Quantum bond vibrations in pyracylene, C₁₄H₈

In a Su–Schrieffer–Heeger model without Coulomb terms, 14 π electrons in all, each of spin ½, move on 14 carbon atoms, bonded along 1–2–3–4–5–6–7–8–9–10–11–12–13–14–6, 1–12, 3–13, 9–14. The one-electron matrix h has −t on each of the 17 bonds, and each t is the coordinate of its own untruncated oscillator, with the potential (t − 1)²/κ and the quantum ω. In units of an unstrained bond's hopping, κ = 0.4 and ω = 0.1. Enclose the ground energy E, counted from the free oscillators' zero-point energy.

Bounds are rounded outwards (lower ones down, upper ones up), and both terms of a bond's energy are rounded so as to lower it. The tables' gaps come from the printed numbers.

At t = 1, det(x + h) = x(x − 1)³(x + 1)²(x − 2)(x + 2)(x² + 2x − 1)(x² − 3)(x² − x − 4). The occupied Hückel levels are −2.562, −2.000, −1.732, −1.000, −1.000, −1.000, −0.414, which give −19.416. A Lewis structure that doubles 1–2, 3–13, 4–5, 6–14, 7–8, 9–10, 11–12, at t = 1.4, gives E ≤ −7·2.4 = −16.8.

At any geometry the electrons' energy is at least −tr|X|, with X = h − μ, and tr|X| ≤ tr(A + XA⁻¹X)/2 for every matrix A > 0. That is quadratic in the t's, so H lies above a set of softened harmonic oscillators. For μ = 0 and a diagonal A, each atom adds −A/2. A bond gains −ct², with c the mean of 1/A on its two atoms, and its ground energy is −c/(1 − κc) + (ω/2)(√(1 − κc) − 1).
A = 2, as in McClelland's bound, gives E ≥ −14·1 − 17(0.625 + 0.0053) = −24.7151. Better, take A = 1.8 on the eight atoms with two bonds and 2.2 on the six atoms with three bonds:
four bonds of type 2–2: c = 5/9, 1 − κc = 7/9, energy −0.7143 − 0.006
eight bonds of type 2–3: c = 50/99, 1 − κc = 79/99, energy −0.633 − 0.0054
five bonds of type 3–3: c = 5/11, 1 − κc = 9/11, energy −0.5556 − 0.0048
So E ≥ −(8·1.8 + 6·2.2)/2 − 4·0.7203 − 8·0.6384 − 5·0.5604 = −24.5904.

From above, relaxing the bonds to t = 1 + κp, with p the bond order, moves the levels to −3.12, −2.44, −2.15, −1.32, −1.23, −1.19, −0.62, at an elastic cost of 2.367. From the unrounded levels, that determinant gives E ≤ −21.765, and mixing in states with one phonon and one electron–hole pair gives E ≤ −21.803 (30 ms). The unrounded levels' HOMO–LUMO gap goes from 0.414 to 0.737. The tables give upper minus lower bound relative to the upper bound's gain over Hückel, here 2.387. The choice A = |X|, with μ at the Fermi level, makes the inequality exact at one geometry. At the relaxed one its diagonal is 1.57, 1.57, 1.90, 1.62, 1.62, 1.90, 1.57, 1.57, 1.90, 1.62, 1.62, 1.90, 1.88, 1.88. The first two rows are worked above, and each later bound is a separate certificate with a full matrix A.
A | E ≥ | gap
a number | −24.7151 | 122%
by number of bonds | −24.5904 | 117%
|X| with every t ≈ 1.23 | −22.207 | 17%
|X| at the relaxed geometry | −21.938 | 5.7%
optimized (0.5 s) | −21.934 | 5.5%

At the relaxed geometry the comparison potential touches the true one and is convex, so for classical nuclei that geometry is the global minimum (to 10⁻⁶ in energy). The optimized A leaves frequencies of 0.69 to 0.90 times ω. Against the determinant it loses 0.169, 2.0% of that in the potential's minimum and 98.0% in zero-point energy, while the phonon admixture gains 0.038. Uncertified:
bonds | Hückel p | relaxed t | mean t in the lower bound
1–2, 7–8 | 0.83 | 1.34 | 1.33
1–12, 2–3, 6–7, 8–9 | 0.41 | 1.15 | 1.16
3–4, 5–6, 9–10, 11–12 | 0.65 | 1.27 | 1.26
3–13, 6–14, 9–14, 12–13 | 0.52 | 1.21 | 1.20
4–5, 10–11 | 0.61 | 1.24 | 1.25
13–14 | 0.53 | 1.22 | 1.22

one change | range of relaxed t | E ≥, relaxed A | E ≥, optimized A | E ≤ | gap
ω = 0.03 | as above | −21.818 | −21.817 | −21.777 | 1.7%
ω = 0.3 | as above | −22.280 | −22.250 | −21.867 | 16%
ω = 0.5 | as above | −22.622 | −22.546 | −21.922 | 25%
ω = 1 | as above | −23.478 | −23.228 | −22.028 | 46%
κ = 0.1 | 1.04 to 1.08 | −20.052 | −20.051 | −20.011 | 6.7%
κ = 0.2 | 1.08 to 1.17 | −20.683 | −20.681 | −20.607 | 6.2%
κ = 0.3 | 1.11 to 1.26 | −21.311 | −21.308 | −21.204 | 5.8%
κ = 1.2 | 1.37 to 2.08 | −26.930 | −26.920 | −26.638 | 3.9%
κ = 1.5 | 1.43 to 2.37 | −28.809 | −28.797 | −28.474 | 3.6%